The first electron miniband of a CdZnSe/ZnSe superlattice with eight layers in 17.8 nm

At zero in-plane momentum, an electron's envelope u(z) has H = −(d/dz) p (d/dz) + V, with p = (38.1/m) meV nm² for a relative mass m. These model layers repeat without end:

layer | material | d (nm) | V (meV) | m
1 | ZnSe | 2 | 250 | 0.16
2 | Cd0.3Zn0.7Se | 2.5 | 0 | 0.14
3 | ZnSe | 2 | 250 | 0.16
4 | Cd0.3Zn0.7Se | 2.5 | 0 | 0.14
5 | ZnSe | 1 | 250 | 0.16
6 | Cd0.15Zn0.85Se | 3.5 | 120 | 0.15
7 | ZnSe | 0.8 | 250 | 0.16
8 | Cd0.3Zn0.7Se | 3.5 | 0 | 0.14

Enclose miniband 1 for all Bloch vectors, in meV.

All bounds are rounded outwards (lower ones down, upper ones up). Widths, gaps and percentages come from the printed bounds.

A free (Neumann) cut lets u jump, so it can only lower the levels. A hard (Dirichlet) one forces u = 0, and can only raise them. Neither leaves any dependence on the Bloch vector. Cutting all eight interfaces leaves boxes with levels V + p(jπ/d)², from j = 0 if free and j = 1 if hard. Here p ≈ 238.1, 272.143, 238.1, 272.143, 238.1, 254.0, 238.1, 272.143 and pπ²/d² ≈ 587.5, 429.8, 587.5, 429.8, 2350, 204.6, 3672, 219.3. Rounded outwards, the free levels start 0, 0 and the hard ones 220, 325.

Cutting through the middles of layers 1, 3, 5 and 7 leaves four wells.

between layers | lowest free levels ≥ | lowest hard levels ≤
1 and 3 | 87.94 | 150.26
3 and 5 | 74.65 | 177.65
5 and 7 | 143.82 | 248.11
7 and 1 | 50.55, 232.66 | 116.82, 465.48

Sorted, these put miniband 1 in [50.55, 116.82] and miniband 2 above 74.65, which doesn't separate them.

Each level is certified by a count. A layer's solution with end values u and w gives ⟨H − E⟩ = a(u² + w²) − 2buw, where q = √(|E − V|/p), a = pq cot qd and b = pq/sin qd (hyperbolic if E < V). Adding these forms gives an exact Schur complement, a cyclic matrix in which neighbouring interfaces couple by −b (the last by +b if u is antiperiodic). So the levels below E number Σ ⌊qd/π⌋, over layers with E > V, plus that matrix's negative pivots (Wittrick–Williams).

By Floquet theory the bottom of miniband 1 is the first periodic level. At E = 72.66, with p and q unrounded in the later columns:

layer | E − V | q | qd | a | b
1 | −177.34 | 0.8630 | 1.726 | 218.946 | 75.552
2 | 72.66 | 0.5167 | 1.292 | 40.286 | 146.277
3 | −177.34 | 0.8630 | 1.726 | 218.946 | 75.552
4 | 72.66 | 0.5167 | 1.292 | 40.286 | 146.277
5 | −177.34 | 0.8630 | 0.863 | 294.497 | 210.949
6 | −47.34 | 0.4317 | 1.511 | 120.884 | 50.877
7 | −177.34 | 0.8630 | 0.690 | 343.509 | 275.263
8 | 72.66 | 0.5167 | 1.808 | −34.069 | 144.688

From the interface before layer 1, the diagonal is 184.877, 259.232, 259.232, 259.232, 334.783, 415.381, 464.393, 309.440 and the corner entry −144.688. These rounded entries have pivots 185, 228, 166, 225, 240, 230, 453, 0.048, of the same signs as the exact ones, so the count is 0 + 0 = 0 and the bottom is above 72.66.

The top of miniband 1 is the first antiperiodic level. At E = 73.28:

layer | E − V | q | qd | a | b
1 | −176.72 | 0.8615 | 1.723 | 218.646 | 75.663
2 | 73.28 | 0.5189 | 1.297 | 39.618 | 146.670
3 | −176.72 | 0.8615 | 1.723 | 218.646 | 75.663
4 | 73.28 | 0.5189 | 1.297 | 39.618 | 146.670
5 | −176.72 | 0.8615 | 0.861 | 294.309 | 211.036
6 | −46.72 | 0.4289 | 1.501 | 120.325 | 51.100
7 | −176.72 | 0.8615 | 0.689 | 343.354 | 275.337
8 | 73.28 | 0.5189 | 1.816 | −35.368 | 145.580

From the interface before layer 1, the diagonal is 183.278, 258.264, 258.264, 258.264, 333.927, 414.634, 463.679, 307.986 and the corner entry 145.580. These rounded entries have pivots 183, 227, 164, 223, 238, 227, 452, −0.090, of the same signs as the exact ones, so the count is 0 + 1 = 1 and the top is below 73.28.

Bisecting on the same count gives the levels for each choice of cut:

cut at | bottom ≥ | top ≤ | excess over the last row's width | time
every interface | 0 | 220 | 3.6×10⁴% | –
every barrier | 50.55 | 116.82 | 1.1×10⁴% | 0.3 s
middle of layer 1 only | 67.9 | 82.8 | 2359% | 0.1 s on average
middle of layer 2 only | 71.30 | 75.23 | 549% | –
middle of layer 3 only | 72.38 | 73.62 | 105% | –
middle of layer 4 only | 72.662 | 73.274 | 0.99% | –
middle of layer 5 only | 72.533 | 73.334 | 32% | –
middle of layer 6 only | 71.14 | 75.15 | 562% | –
middle of layer 7 only | 55.1 | 90.8 | 5791% | –
middle of layer 8 only | 72.0 | 96.4 | 3926% | –
no cut | 72.665 | 73.271 | – | 0.1 s

The free cut in layer 7 loses about 18 at the bottom. Adding γu² just after it and subtracting γu² just before it changes nothing in the uncut crystal, but makes the bound 66.236 at γ = 74, 72.596 at γ = 150 and −169.994 at γ = 300 meV nm. These γ are chosen from the uncut crystal's edge state, as about half, once and twice its p(du/dz)/u ≈ 149 there.

With no cut, the bottom is also at most 72.666 and the top at least 73.270, so the width lies in [0.604, 0.606]. Miniband 2 starts in [96.864, 96.865], so the gap above lies in [23.593, 23.595].